Building Bazley's bound for ¹Σ⁺, ³Σ⁺ and ³Π in He₄H₂⁸⁺ (line, R = 1.25 bohr)

Two electrons move in the continuum around fixed nuclei: He(1), H(1), He(2), He(3), He(4) and H(2) lie on a line in that order, with spacing R, where R = 1.25. In atomic units Ĥ = h₁ + h₂ + 1/r₁₂, with h = −∇²/2 − 2/r_He(1) − 1/r_H(1) − 2/r_He(2) − 2/r_He(3) − 2/r_He(4) − 1/r_H(2). Energies omit the nuclear repulsion, 3·2/1.25 + 2·4/1.25 + 2·2/2.5 + 2·4/2.5 + 2·2/3.75 + 4/3.75 + 1/5 + 4/5 + 2/6.25 ≈ 19.453. The point group is C∞v, of whose rotations about the z axis only multiples of 45° are used to sort the states. In each of the sectors ¹Σ⁺ (totally symmetric), ³Σ⁺ and ³Π (transforming like x), the levels are E₀ ≤ E₁ ≤ …, with each multiplet counted once. Which configurations carry the lower bound on E₀?

Bounds are rounded outwards (lower ones down, upper ones up). Gaps and percentages come from the printed numbers.

The states of h below −2.66 are counted by the eigenvalues above 1 of its Birman–Schwinger kernel. Expanding that in 2310 Sturmians, with a bound on the rest, shows that eigenvalue number 17 is at most 0.967, so there are only 16: 8×σ + 3×π + δ. Gaussian orbitals |i⟩ approximate those, and 3×π + 5×σ more, marked °, allow for correlation. Bounds on their residuals prove h ≥ Σ eᵢ|i⟩⟨i| − 2.66(1 − P), where P projects on all 27. These are the main ones used below, with their radius about the centre of charge, their mean inverse distance from each kind of centre (which shows where they sit) and their e:

orbital | √⟨r²⟩ | ⟨1/r_He(1)⟩ | ⟨1/r_H(1)⟩ | ⟨1/r_He(2)⟩ | ⟨1/r_He(3)⟩ | ⟨1/r_He(4)⟩ | ⟨1/r_H(2)⟩ | e
1σ | 1.09 | 0.30 | 0.49 | 1.17 | 1.70 | 0.82 | 0.39 | −6.761
2σ | 1.52 | 0.33 | 0.62 | 1.35 | 0.89 | 1.15 | 0.47 | −5.974
3σ | 1.98 | 0.51 | 0.69 | 0.72 | 1.02 | 1.19 | 0.54 | −5.186
4σ | 2.60 | 1.50 | 0.88 | 0.68 | 0.55 | 0.44 | 0.27 | −4.819
1π | 1.6 | 0.30 | 0.45 | 0.72 | 0.81 | 0.56 | 0.35 | −4.020
5σ | 2.4 | 1.00 | 1.04 | 0.78 | 0.53 | 0.40 | 0.35 | −3.757
2π | 2.1 | 0.36 | 0.54 | 0.60 | 0.57 | 0.56 | 0.37 | −3.420
6σ | 2.2 | 0.27 | 0.38 | 0.62 | 0.62 | 0.58 | 0.45 | −3.357
3π | 2.6 | 0.47 | 0.53 | 0.48 | 0.47 | 0.46 | 0.36 | −2.912
1δ | 2.2 | 0.28 | 0.39 | 0.51 | 0.53 | 0.42 | 0.30 | −2.773
4π° | 2.0 | 0.27 | 0.38 | 0.60 | 0.90 | 0.62 | 0.36 | −2.334

Without repulsion a configuration has its bare energy, the sum of its e. A state with an electron outside P is only known to lie above −6.761 − 2.66 = −9.421, a ceiling on every bound from these orbitals. Bazley's projection restores part of the repulsion: by Cauchy–Schwarz, 1/r₁₂ is at least the operator that is (Q r₁₂ Q)⁻¹ on a set Q of configurations and 0 elsewhere, so that replacement lowers every level. A bound is set either by an eigenvalue of the matrix inside Q or by something left outside. Q starts from the lowest configuration. Each later step adds the lowest one outside if that holds the bound down, and otherwise the one that gains most at that step. The first few give a certificate: with their bare energies D on a diagonal and a rounded matrix M ≥ Q r₁₂ Q, completing squares in D + M⁻¹ − x leaves as many negative ones as there are eigenvalues below x. That is done with the exact M⁻¹ and shown rounded, without terms under 0.0005, and rounding M and x can leave it a little below the table's row for the same configurations. The conclusions use each table's last row, and not these short certificates.

¹Σ⁺ has 13·14/2 (σ⊗σ) + 6·7/2 (π⊗π) + 1·2/2 (δ⊗δ) = 113 configurations. From above, 256 correlated Gaussians give −12.5527, which leaves 0.9693 to recover from bare (1σ)².

added to Q | its bare energy | bound set by | E₀ ≥ | recovered
(1σ)² | −6.761 − 6.761 = −13.522 | 1σ 2σ | −12.735 | 81.2%
1σ 2σ | −6.761 − 5.974 = −12.735 | Q's matrix | −12.707 | 84.1%
(2σ)² | −5.974 − 5.974 = −11.948 | Q's matrix | −12.678 | 87.1%
1σ 3σ | −6.761 − 5.186 = −11.947 | Q's matrix | −12.658 | 89.1%
1σ 6σ | −6.761 − 3.357 = −10.118 | Q's matrix | −12.651 | 89.9%
(1π)² | −4.020 − 4.020 = −8.040 | Q's matrix | −12.646 | 90.4%
(3σ)² | −5.186 − 5.186 = −10.372 | Q's matrix | −12.641 | 90.9%
all 113 |  | Q's matrix | −12.594 | 95.7%

For the first three, with x = −12.679:

rows of M | rows of M⁻¹, to four decimals | diagonal of D + M⁻¹ − x
1.226  −0.009  −0.362 | 0.8678  0.0034  0.1764 | 0.0248
−0.009  1.209  0.021 | 0.0034  0.8273  −0.0091 | 0.7713
−0.362  0.021  1.780 | 0.1764  −0.0091  0.5978 | 1.3288

The quadratic form is about 1.329(v₃ + 0.133v₁ − 0.007v₂)² + 0.771(v₂ + 0.006v₁)² + 0.0013v₁². Outside Q nothing is below 1σ 3σ at −11.947, so E₀ ≥ −12.679, against the table's −12.678.

³Σ⁺ has 13·12/2 (σ⊗σ) + 6·5/2 (π⊗π) = 93 configurations. From above, 256 correlated Gaussians give −12.1599, which leaves 0.5751 to recover from bare 1σ 2σ.

added to Q | its bare energy | bound set by | E₀ ≥ | recovered
1σ 2σ | −6.761 − 5.974 = −12.735 | Q's matrix | −12.218 | 89.9%
2σ 3σ | −5.974 − 5.186 = −11.160 | Q's matrix | −12.194 | 94.1%
1σ 5σ | −6.761 − 3.757 = −10.518 | Q's matrix | −12.191 | 94.6%
1σ 4σ | −6.761 − 4.819 = −11.580 | Q's matrix | −12.188 | 95.1%
2σ 4σ | −5.974 − 4.819 = −10.793 | Q's matrix | −12.185 | 95.6%
3σ 5σ | −5.186 − 3.757 = −8.943 | Q's matrix | −12.183 | 96.0%
3σ 4σ | −5.186 − 4.819 = −10.005 | Q's matrix | −12.182 | 96.2%
all 93 |  | Q's matrix | −12.169 | 98.4%

For the first three, with x = −12.192:

rows of M | rows of M⁻¹, to four decimals | diagonal of D + M⁻¹ − x
1.933  −0.551  −0.203 | 0.5543  0.1160  0.0368 | 0.0113
−0.551  2.587  0.144 | 0.1160  0.4120  −0.0137 | 1.4440
−0.203  0.144  2.606 | 0.0368  −0.0137  0.3874 | 2.0614

The quadratic form is about 2.061(v₃ + 0.018v₁ − 0.007v₂)² + 1.444(v₂ + 0.081v₁)² + 0.0012v₁². Outside Q nothing is below 1σ 3σ at −11.947, so E₀ ≥ −12.192, against the table's −12.191.

³Π has 13·6 (σ⊗π) + 6·1 (π⊗δ) = 84 configurations. From above, 256 correlated Gaussians give −10.1510, which leaves 0.6300 to recover from bare 1σ 1π.

added to Q | its bare energy | bound set by | E₀ ≥ | recovered
1σ 1π | −6.761 − 4.020 = −10.781 | Q's matrix | −10.217 | 89.5%
1σ 4π° | −6.761 − 2.334 = −9.095 | Q's matrix | −10.208 | 91.0%
2σ 2π | −5.974 − 3.420 = −9.394 | Q's matrix | −10.198 | 92.5%
1σ 3π | −6.761 − 2.912 = −9.673 | Q's matrix | −10.193 | 93.3%
1π 6σ | −4.020 − 3.357 = −7.377 | Q's matrix | −10.188 | 94.1%
3σ 1π | −5.186 − 4.020 = −9.206 | Q's matrix | −10.185 | 94.6%
1π 1δ | −4.020 − 2.773 = −6.793 | Q's matrix | −10.184 | 94.8%
all 84 |  | Q's matrix | −10.167 | 97.5%

For the first three, with x = −10.199:

rows of M | rows of M⁻¹, to four decimals | diagonal of D + M⁻¹ − x
1.773  −0.290  −0.315 | 0.5927  0.0900  0.0785 | 0.0107
−0.290  1.939  −0.034 | 0.0900  0.5295  0.0192 | 1.6335
−0.315  −0.034  2.416 | 0.0785  0.0192  0.4244 | 1.2294

The quadratic form is about 1.634(v₂ + 0.055v₁ + 0.012v₃)² + 1.229(v₃ + 0.063v₁)² + 0.0008v₁². Outside Q nothing is below 1σ 2π at −10.181, so E₀ ≥ −10.199, against the table's −10.198.

Taking out of the full Q every configuration with an orbital of one symmetry lowers the bounds by:

orbitals | ¹Σ⁺ | ³Σ⁺ | ³Π
σ | 0.928 (to bare (1σ)²) | 0.566 (to bare 1σ 2σ) | 0.614 (to bare 1σ 1π)
π | 0.016 | 0.003 | 0.614 (to bare 1σ 1π)
δ | under 0.001 | unused | 0.003

The full bounds took 60 s. In the vector that attains each (uncertified), the slack comes from the projected repulsion and from replacing h by e. Those two parts reach from the unrounded bound up to that vector's own true energy, and so need not add up to the gap to the Gaussians' upper bound. That gap is also given relative to the ionization energy (the ion's ground energy, from a separate trial function, less this level's upper bound: −6.759 + 12.552 = 5.793 for ¹Σ⁺, −6.759 + 12.159 = 5.400 for ³Σ⁺, −6.759 + 10.151 = 3.392 for ³Π).

sector | leading weights | true − projected repulsion | ⟨h₁ + h₂⟩ − bare | gap
¹Σ⁺ | (1σ)² 0.945, (2σ)² 0.025, 1σ 3σ 0.024 | 0.8790 − 0.8332 = 0.0458 | 0.0037 | 0.0413 (0.71%)
³Σ⁺ | 1σ 2σ 0.985, 2σ 3σ 0.0095, 1σ 4σ 0.0030 | 0.5493 − 0.5429 = 0.0064 | 0.0033 | 0.0091 (0.17%)
³Π | 1σ 1π 0.978, 1σ 3π 0.0062, 2σ 2π 0.0048 | 0.5980 − 0.5857 = 0.0123 | 0.0062 | 0.0160 (0.47%)